The best order of 6 unequal inverse-square repellers in a linear harmonic trap

6 classical particles move on the x axis: 3 of kind A (charge q = 1, trap energy 0.5x²) and 3 of kind B (charge q = 1, trap energy 1.5x²). A pair at distance r adds qq′/r². Find the order in the ground state, and enclose its energy E₀.

Bounds, including the cost of other orders, are rounded outwards (lower ones down, upper ones up), and the closest rival's energy down and its slack up. Percentages come from the printed bounds.

Clusters first. Write each trap energy as kx²/2. The k total 12, so Lagrange's identity bounds the trap energy below by Σ_pairs kk′r²/24, and each pair can be minimized alone.
pair | number | energy | best r | minimum
AA | 3 | (1/24)r² + 1/r² | 2.213 | 0.4082
AB | 9 | (1/8)r² + 1/r² | 1.682 | 0.7071
BB | 3 | (3/8)r² + 1/r² | 1.278 | 1.2247
So E₀ ≥ 11.26. The sum of a triple's three such pair energies has the minimum (certified as below) AAA 1.500 (×1), ABA 1.936 (×9), ABB 2.970 (×9), BBB 4.500 (×1). Each pair lies in 4 triples, and dividing the total by 4 gives E₀ ≥ 12.53. The 15 clusters of 4, divided by 6, give 13.86. The 6 clusters of 5, divided by 4, give 15.23.

In a fixed order each pair energy is convex in x′ − x, so it lies above its tangent at trial positions, a constant force 2qq′/r³. The particles then decouple. With G the net force on one from the others, minimizing kx²/2 − Gx gives E ≥ E_trial − Σ (kx − G)²/(2k) for that whole order. Take AABBBA at −2.5, −1.5, −0.6, 0.2, 1, 2.1. For each later particle, a row gives the distance, the pair energy and the force on that particle.
A₁ | 1, 1, 2 | 1.9, 0.277, 0.292 | 2.7, 0.1372, 0.102 | 3.5, 0.0816, 0.047 | 4.6, 0.0473, 0.021
A₂ | 0.9, 1.2346, 2.743 | 1.7, 0.346, 0.407 | 2.5, 0.16, 0.128 | 3.6, 0.0772, 0.043
B₃ | 0.8, 1.5625, 3.906 | 1.6, 0.3906, 0.488 | 2.7, 0.1372, 0.102
B₄ | 0.8, 1.5625, 3.906 | 1.9, 0.277, 0.292
B₅ | 1.1, 0.8264, 1.503
particle | G | kx | slack
A₁ | −2.462 | −2.5 | 0.00072
A₂ | −1.321 | −1.5 | 0.016
B₃ | −1.461 | −1.8 | 0.019
B₄ | 0.217 | 0.6 | 0.024
B₅ | 3.066 | 3 | 0.00073
A₆ | 1.961 | 2.1 | 0.0097
The rows' pair energies sum to 1.5431 + 1.8178 + 2.0903 + 1.8395 + 0.8264, and the trap adds 8.5550. The minimum for AABBBA is therefore in [16.601, 16.673].

trial for AABBBA | lower | upper | gap/E₀
equal spacing 0.9 from −2.45, matched to the equilibrium | 13.3 | 17.1 | 23%
equilibrium rounded to 0.1 | 16.601 | 16.673 | 0.43%
equilibrium rounded to 0.01 | 16.6614 | 16.6630 | 0.0096%
equilibrium rounded to 0.001 | 16.662686 | 16.662748 | 0.00037%
Measured from the final upper bound, the cluster bounds leave 32%, 25%, 17% and 8.6%.

The closest rival, ABABBA, taken at −2.26, −1.21, −0.45, 0.3, 1.09, 2.15, has the unbalanced forces −0.001, 0.004, −0.059, 0.168, −0.128, 0.035, so it can't go below its energy less its slack, 18.164 − 0.010 = 18.154. Certifying all 10 orders (up to reflection) at their equilibria, in interval arithmetic, took under 0.01 s.
rank | order | spacings | E, at least
1 | AABBBA | 1.00, 0.89, 0.78, 0.80, 1.08 | 16.662744
2 | ABABBA | 1.05, 0.76, 0.75, 0.78, 1.07 | 18.16
3 | AAABBB | 0.96, 0.84, 0.79, 0.76, 0.83 | 19.00
4 | AABBAB | 0.99, 0.88, 0.76, 0.78, 0.78 | 19.13
5 | AABABB | 0.98, 0.87, 0.74, 0.74, 0.81 | 19.74
6 | ABABAB | 1.04, 0.75, 0.74, 0.76, 0.77 | 20.75
7 | ABBAAB | 1.06, 0.77, 0.73, 0.74, 0.76 | 20.90
8 | ABAABB | 1.03, 0.73, 0.73, 0.72, 0.80 | 21.50
9 | BAABAB | 0.75, 0.73, 0.72, 0.75, 0.76 | 23.60
10 | BAAABB | 0.74, 0.72, 0.71, 0.70, 0.79 | 24.46
The first equilibrium's energy is at most 16.662745. So 16.662744 ≤ E₀ ≤ 16.662745, and the ground state is AABBBA. Any inequivalent order costs at least 1.4 more, about 8.4% of E₀.